Which solvable potential comes closest to the cubic soft-core Coulomb potential?

In the continuum in three dimensions, H = −½∇² + V(r) in atomic units, with V(r) = −1/(r³ + 1)^(1/3). With n radial nodes, bound the levels (n = 0, ℓ = 0), (n = 0, ℓ = 1), (n = 1, ℓ = 0) and (n = 0, ℓ = 2) by pointwise comparison with solvable potentials. Errors, in brackets, are relative to the binding energy.

Bounds are rounded outwards (lower ones down, upper ones up). Errors and the gap come from the printed numbers.

Let U be V plus the centrifugal term. If U − W ≥ c everywhere, min–max puts each level above c plus W's level, and U − W ≤ c puts it below. Each c is proved in interval arithmetic, for rounded parameters. Only some of the forms tried are listed. On each side the last is the best, leaving aside any that barely improves on a simpler one. Errors are measured from the middle of the node count's interval.

For n = 0, ℓ = 0, U = −1/(r³ + 1)^(1/3), and a validated node count gives −0.3095 < E < −0.3094.
- The Coulomb form, W = ½[s(s − 1)/r² − b/r], has the level ½[−b²/(2n + 2s)²]. With s = 1 and b = 1.37: W = −0.685/r and U − W ≥ −0.1551, tightest at r ≈ 1.4. Adding ½[−(1.37/2)²] ≈ −0.2346 gives E ≥ −0.390 (26%).
- The Pöschl–Teller form, W = ½[α²s(s − 1)/sinh²(αr) − α²b(b + 1) sech²(αr)], has the level ½[−α²(b − s − 2n)²] if b > s + 2n. With α = 0.59, s = 0.99 and b = 1.66: W = −0.001723095/sinh²(0.59r) − 0.76853518 sech²(0.59r) and U − W ≥ −0.2469, tightest at r ≈ 0.70 and 2.7. Adding ½[−(0.59·0.67)²] ≈ −0.07813 gives E ≥ −0.326 (5.3%).
- From below, the search found no gain from moving s away from 1 in the Coulomb form.
- The oscillator form, W = ½[s(s − 1)/r² + b²r²], has the level ½[b(4n + 2s + 1)]. With s = 1 and b = 0.245: W = 0.0300125r² and U − W ≤ −0.5793, tightest at r ≈ 2.5. Adding ½[0.245·3] ≈ 0.3675 gives E ≤ −0.211 (32%).
- Pöschl–Teller, with α = 0.38, s = 1 and b = 2.9: W = −0.816582 sech²(0.38r) and U − W ≤ 0.0017, tightest at r ≈ 1.9 and ∞. Adding ½[−(0.38·1.9)²] ≈ −0.2606 gives E ≤ −0.258 (17%).
- Kratzer, with s = 1.51 and b = 2.4: W = 0.38505/r² − 1.2/r and U − W ≤ 0.0281, tightest at r ≈ 0.80 and 3.2. Adding ½[−(2.4/3.02)²] ≈ −0.3158 gives E ≤ −0.287 (7.3%).
- From above, the search found no gain from moving s away from 1 in the oscillator form.
The gap is 13%. This is how far the two best curves lie from U:
r | 0.54 | 1.2 | 2.1 | 3.6 | 5.4
probability inside r | 2% | 16% | 48% | 85% | 98%
Pöschl–Teller, below | 0.0064 | 0.0172 | 0.0070 | 0.0139 | 0.0674
Kratzer, above | 0.0788 | 0.0112 | 0.0042 | 0.0003 | 0.0039

For n = 0, ℓ = 1, U = −1/(r³ + 1)^(1/3) + 1/r², and a validated node count gives −0.11996 < E < −0.11995.
- Pöschl–Teller, with α = 0.26, s = 1.46 and b = 2.37: W = 0.02270008/sinh²(0.26r) − 0.26995722 sech²(0.26r) and U − W ≥ −0.09933, tightest at r ≈ 2.1 and 6.0. Adding ½[−(0.26·0.91)²] ≈ −0.02799 gives E ≥ −0.1274 (6.2%).
- Coulomb, with s = 2 and b = 1.96: W = 1/r² − 0.98/r and U − W ≥ −0.00372, tightest at r ≈ 4.0. Adding ½[−(1.96/4)²] ≈ −0.12005 gives E ≥ −0.1238 (3.2%).
- Oscillator, with s = 2 and b = 0.064: W = 1/r² + 0.002048r² and U − W ≤ −0.2397, tightest at r ≈ 6.2. Adding ½[0.064·5] ≈ 0.1600 gives E ≤ −0.079 (34%).
- Pöschl–Teller, with α = 0.16, s = 2 and b = 4.71: W = 0.0256/sinh²(0.16r) − 0.34424448 sech²(0.16r) and U − W ≤ 0.0007, tightest at r ≈ 4.9 and ∞. Adding ½[−(0.16·2.71)²] ≈ −0.0940 gives E ≤ −0.093 (22%).
- Kratzer, with s = 2.22 and b = 2.3: W = 1.3542/r² − 1.15/r and U − W ≤ 0.0167, tightest at r ≈ 4.2. Adding ½[−(2.3/4.44)²] ≈ −0.13417 gives E ≤ −0.1174 (2.1%).

For n = 1, ℓ = 0, U = −1/(r³ + 1)^(1/3), and a validated node count gives −0.09839 < E < −0.09838.
- Coulomb, with s = 1 and b = 1.96: W = −0.98/r and U − W ≥ −0.00372, tightest at r ≈ 4.0. Adding ½[−(1.96/4)²] ≈ −0.12005 gives E ≥ −0.1238 (26%).
- Pöschl–Teller, with α = 0.32, s = 0.86 and b = 3.27: W = −0.00616448/sinh²(0.32r) − 0.71490048 sech²(0.32r) and U − W ≥ −0.11076, tightest at r ≈ 0.78 and 7.0. Adding ½[−(0.32·0.41)²] ≈ −0.00861 gives E ≥ −0.1194 (21%).
- Oscillator, with s = 1 and b = 0.0233: W = 0.000271445r² and U − W ≤ −0.12235, tightest at r ≈ 12. Adding ½[0.0233·7] ≈ 0.08155 gives E ≤ −0.0408 (59%).
- Pöschl–Teller, with α = 0.091, s = 1 and b = 6.53: W = −0.20359211145 sech²(0.091r) and U − W ≤ 0.00027, tightest at r ≈ 8.4 and ∞. Adding ½[−(0.091·3.53)²] ≈ −0.05159 gives E ≤ −0.0513 (48%).
- Kratzer, with s = 1.44 and b = 2.18: W = 0.3168/r² − 1.09/r and U − W ≤ 0.00655, tightest at r ≈ 6.7. Adding ½[−(2.18/4.88)²] ≈ −0.09978 gives E ≤ −0.0932 (5.3%).

For n = 0, ℓ = 2, U = −1/(r³ + 1)^(1/3) + 3/r², and a validated node count gives −0.055386 < E < −0.055385.
- Pöschl–Teller, with α = 0.12, s = 2.1 and b = 3.36: W = 0.016632/sinh²(0.12r) − 0.10547712 sech²(0.12r) and U − W ≥ −0.04547, tightest at r ≈ 4.9 and 12. Adding ½[−(0.12·1.26)²] ≈ −0.011431 gives E ≥ −0.0570 (2.9%).
- Coulomb, with s = 3 and b = 2: W = 3/r² − 1/r and U − W ≥ 0, tightest at r = ∞. Adding ½[−(2/6)²] ≈ −0.055556 gives E ≥ −0.05556 (0.32%).
- Oscillator, with s = 3 and b = 0.0236: W = 3/r² + 0.00027848r² and U − W ≤ −0.12339, tightest at r ≈ 12. Adding ½[0.0236·7] ≈ 0.08260 gives E ≤ −0.0407 (27%).
- Pöschl–Teller, with α = 0.077, s = 3 and b = 6.93: W = 0.017787/sinh²(0.077r) − 0.16291380105 sech²(0.077r) and U − W ≤ 0.00011, tightest at r ≈ 10 and ∞. Adding ½[−(0.077·3.93)²] ≈ −0.04579 gives E ≤ −0.0456 (18%).
- Kratzer, with s = 3.12 and b = 2.13: W = 3.3072/r² − 1.065/r and U − W ≤ 0.003483, tightest at r ≈ 9.2. Adding ½[−(2.13/6.24)²] ≈ −0.058259 gives E ≤ −0.05477 (1.1%).

By these comparisons, the step from (n = 0, ℓ = 1) up to (n = 1, ℓ = 0) is between −0.002 and 0.031, which leaves their order open.